Barta bounds for the 3pσ level of FBe¹²⁺ at R = 0.5

An electron in ℝ³ has H = −½Δ − 9/r_A − 4/r_B in atomic units, with A and B fixed 0.5 apart. With ξ = (r_A+r_B)/0.5 and η = (r_B−r_A)/0.5, 3pσ is f(ξ)g(η), where f has one node and g has one node. We enclose its energy E without any integral.

Bounds are rounded outwards (lower ones down, upper ones up). Gaps come from the printed bounds.

For E = −8p², 2r_Ar_B(H−E) acts on fg as the sum of
X = −(ξ²−1)∂² − 2ξ∂ + p²(ξ²−1) − 6.5ξ and Y = −(1−η²)∂² + 2η∂ + p²(1−η²) − 2.5η.
X's second eigenvalue α and Y's second β grow with p and cancel at 3pσ, so α + β ≥ 0 at some p proves E ≥ −8p². Barta's inequality, applied between the nodes, keeps them within the ranges of Xf/f and Yg/g for trial functions with the right numbers of nodes. These ratios have poles unless Xf and Yg vanish at the nodes.

From below, take p = 1.12, t = (ξ−1)/(ξ+1) in [0,1), and f = (ξ+1)^(1.91) e^(−1.12ξ)h(t). Then Xf/f has the term (2.24×2.91 − 6.5)ξ ≥ 0.0184, and the rest is −6.188 − 3.648t − [t(1−t)²h″ + (1 − 2.66t − 2.82t²)h′]/h. Put h = (t−0.296)exp(∫v dt) with v ≈ 0.117, which makes Xf vanish at 0.296. That makes the rest
−2.927 − 0.130t + 0.124t² − 0.014t³,
whose turning and end values are −2.927 at t = 0, −2.964 at 0.58 and −2.947 at 1. Adding the ξ term's 0.0184, α ≥ −2.95.
Put g = (η−0.52)exp(∫v dη) with v = ℓ + (η−0.52)(0.19), where ℓ ≈ 0.713 has the least degree that makes Yg vanish at 0.52. Then Yg/g = 1.254 − 2.5η − 1.254η² − (1−η²)(0.567 + 0.233η + 0.036η²) + 2η(0.614 + 0.19η) − (−2.361 − 1.425η − 0.38η²), the last bracket coming from differentiating the factor (η−0.52). That is
3.049 − 0.080η + 0.036η² + 0.233η³ + 0.036η⁴,
whose turning and end values are 2.968 at η = −1, 3.073 at −0.42, 3.035 at 0.28 and 3.275 at 1. So β ≥ 2.96, α + β ≥ 0.01, and E ≥ −8(1.12)² ≥ −10.04. Here and below, coefficients are shown rounded, but each step and value uses the exact ones.

From above, take p = 1.103, and f = (ξ+1)^(1.946) e^(−1.103ξ)h(t). Then Xf/f has the term (2.206×2.946 − 6.5)ξ ≤ −0.001124, and the rest is −6.2389 − 3.7869t − [t(1−t)²h″ + (1 − 2.52t − 2.892t²)h′]/h. Put h = (t−0.3053)exp(∫v dt) with v ≈ 0.1321, which makes Xf vanish at 0.3053. That makes the rest
−3.0955 − 0.1320t + 0.1527t² − 0.0174t³,
whose turning and end values are −3.0955 at t = 0, −3.1256 at 0.47 and −3.0922 at 1. Adding the ξ term's −0.001124, α ≤ −3.093.
Put g = (η−0.506)exp(∫v dη) with v = ℓ + (η−0.506)(0.18), where ℓ ≈ 0.6801 has the least degree that makes Yg vanish at 0.506. Then Yg/g = 1.2166 − 2.5η − 1.2166η² − (1−η²)(0.5270 + 0.2121η + 0.0324η²) + 2η(0.5891 + 0.18η) − (−2.3283 − 1.3603η − 0.36η²)
= 3.0179 − 0.1737η − 0.0020η² + 0.2121η³ + 0.0324η⁴,
whose turning and end values are 3.0099 at η = −1, 3.0805 at −0.55, 2.9591 at 0.50 and 3.0867 at 1. So β ≤ 3.087, α + β ≤ −0.006, and E ≤ −8(1.103)² ≤ −9.732.

At p = 1.12, α's floor −2.95 becomes −3.68 with the node 0.296 at 0.286 and −3.17 with the node 0.296 at 0.306. At p = 1.12, β's floor 2.96 becomes 2.67 with the node 0.52 at 0.47, 2.68 with the node 0.52 at 0.57 and 2.39 without the coefficient 0.19. Without (ξ+1)^(1.91), Xf/f would fall like −4.26ξ and give no bound.

Tuning p, the nodes and the polynomials in the two exponents, of the listed degrees in t and η, gives these bounds on E. It starts from a fit to the finite-difference results below. The slack is how far the floors lie under α and β at the true p.
degrees | lower | upper | gap/(−E) | slack under α, β | time
1, 1 | −10.6 | −9.3 | 13% | 0.008, 0.5 | 50 ms
1, 2 | −9.92 | −9.75 | 1.7% | 0.008, 0.06 | 60 ms
2, 3 | −9.8200 | −9.8166 | 0.035% | 0.0006, 0.0008 | 60 ms
2, 4 | −9.8198 | −9.8170 | 0.029% | 0.0006, 0.0006 | 70 ms
3, 5 | −9.81822 | −9.81795 | 0.0028% | 3×10⁻⁶, 6×10⁻⁵ | 90 ms
4, 7 | −9.8181295 | −9.8181251 | 4.5×10⁻⁵% | <10⁻⁶, 2×10⁻⁶ | 0.1 s

Finite differences, uncertified, give E ≈ −9.81813 and α = −β ≈ −3.056, with f vanishing at t ≈ 0.303 and g vanishing at η ≈ 0.508.